The first electron miniband of a GaAs/AlGaAs superlattice with five layers in 11.5 nm

At zero in-plane momentum, an electron's envelope u(z) has H = −(d/dz) p (d/dz) + V, with p = (38.1/m) meV nm² for a relative mass m. These model layers repeat without end:

layer | material | d (nm) | V (meV) | m
1 | Al0.4Ga0.6As | 2.5 | 330 | 0.1
2 | GaAs | 2 | 0 | 0.067
3 | Al0.3Ga0.7As | 2 | 250 | 0.092
4 | GaAs | 2 | 0 | 0.067
5 | Al0.1Ga0.9As | 3 | 85 | 0.075

Enclose miniband 1 for all Bloch vectors, in meV.

All bounds are rounded outwards (lower ones down, upper ones up). Widths, gaps and percentages come from the printed bounds.

A free (Neumann) cut lets u jump, so it can only lower the levels. A hard (Dirichlet) one forces u = 0, and can only raise them. Neither leaves any dependence on the Bloch vector. Cutting all five interfaces leaves boxes with levels V + p(jπ/d)², from j = 0 if free and j = 1 if hard. Here p ≈ 381.0, 568.7, 414.1, 568.7, 508.0 and pπ²/d² ≈ 601.7, 1403, 1022, 1403, 557.1. Rounded outwards, the free levels start 0, 0 and the hard ones 643, 932.

Cutting through the middles of layers 1 and 3 leaves two wells.

between layers | lowest free levels ≥ | lowest hard levels ≤
1 and 3 | 135.0 | 293.9
3 and 1 | 97.8, 277.4 | 149.6, 436.2

Sorted, these put miniband 1 in [97.8, 149.6] and miniband 2 above 135.0, which doesn't separate them.

Each level is certified by a count. A layer's solution with end values u and w gives ⟨H − E⟩ = a(u² + w²) − 2buw, where q = √(|E − V|/p), a = pq cot qd and b = pq/sin qd (hyperbolic if E < V). Adding these forms gives an exact Schur complement, a cyclic matrix in which neighbouring interfaces couple by −b (the last by +b if u is antiperiodic). So the levels below E number Σ ⌊qd/π⌋, over layers with E > V, plus that matrix's negative pivots (Wittrick–Williams).

By Floquet theory the bottom of miniband 1 is the first periodic level. At E = 107.5, with p and q unrounded in the later columns:

layer | E − V | q | qd | a | b
1 | −222.5 | 0.7642 | 1.910 | 304.200 | 88.118
2 | 107.5 | 0.4348 | 0.870 | 208.767 | 323.596
3 | −142.5 | 0.5866 | 1.173 | 294.353 | 166.223
4 | 107.5 | 0.4348 | 0.870 | 208.767 | 323.596
5 | 22.5 | 0.2105 | 0.631 | 146.212 | 181.129

From the interface before layer 1, the diagonal is 450.412, 512.967, 503.120, 503.120, 354.979 and the corner entry −181.129. These rounded entries have pivots 450, 496, 292, 408, 0.11, of the same signs as the exact ones, so the count is 0 + 0 = 0 and the bottom is above 107.5.

The top of miniband 1 is the first antiperiodic level. At E = 117.2:

layer | E − V | q | qd | a | b
1 | −212.8 | 0.7473 | 1.868 | 298.64 | 90.06
2 | 117.2 | 0.4540 | 0.908 | 201.53 | 327.51
3 | −132.8 | 0.5663 | 1.133 | 288.85 | 168.63
4 | 117.2 | 0.4540 | 0.908 | 201.53 | 327.51
5 | 32.2 | 0.2518 | 0.755 | 135.84 | 186.57

From the interface before layer 1, the diagonal is 434.48, 500.17, 490.38, 490.38, 337.37 and the corner entry 186.57. These rounded entries have pivots 434, 482, 268, 384, −0.13, of the same signs as the exact ones, so the count is 0 + 1 = 1 and the top is below 117.2.

Bisecting on the same count gives the levels for each choice of cut:

cut at | bottom ≥ | top ≤ | excess over the last row's width | time
every interface | 0 | 643 | 6556% | –
every barrier | 97.8 | 149.6 | 436% | 0.2 s
middle of layer 1 only | 107.43 | 117.57 | 5.0% | 0.1 s on average
middle of layer 2 only | 103.3 | 122.2 | 96% | –
middle of layer 3 only | 100.0 | 141.4 | 329% | –
middle of layer 4 only | 91.4 | 183.5 | 853% | –
middle of layer 5 only | 87.1 | 155.1 | 604% | –
no cut | 107.52 | 117.18 | – | 42 ms

The free cut in layer 3 loses about 7.5 at the bottom. Adding γu² just after it and subtracting γu² just before it changes nothing in the uncut crystal, but makes the bound 105.01 at γ = 46, 107.52 at γ = 92 and 78.38 at γ = 180 meV nm. These γ are chosen from the uncut crystal's edge state, as about half, once and twice its p(du/dz)/u ≈ 92.4 there.

With no cut, the bottom is also at most 107.53 and the top at least 117.17, so the width lies in [9.64, 9.66]. Miniband 2 starts in [183.93, 183.94], so the gap above lies in [66.75, 66.77].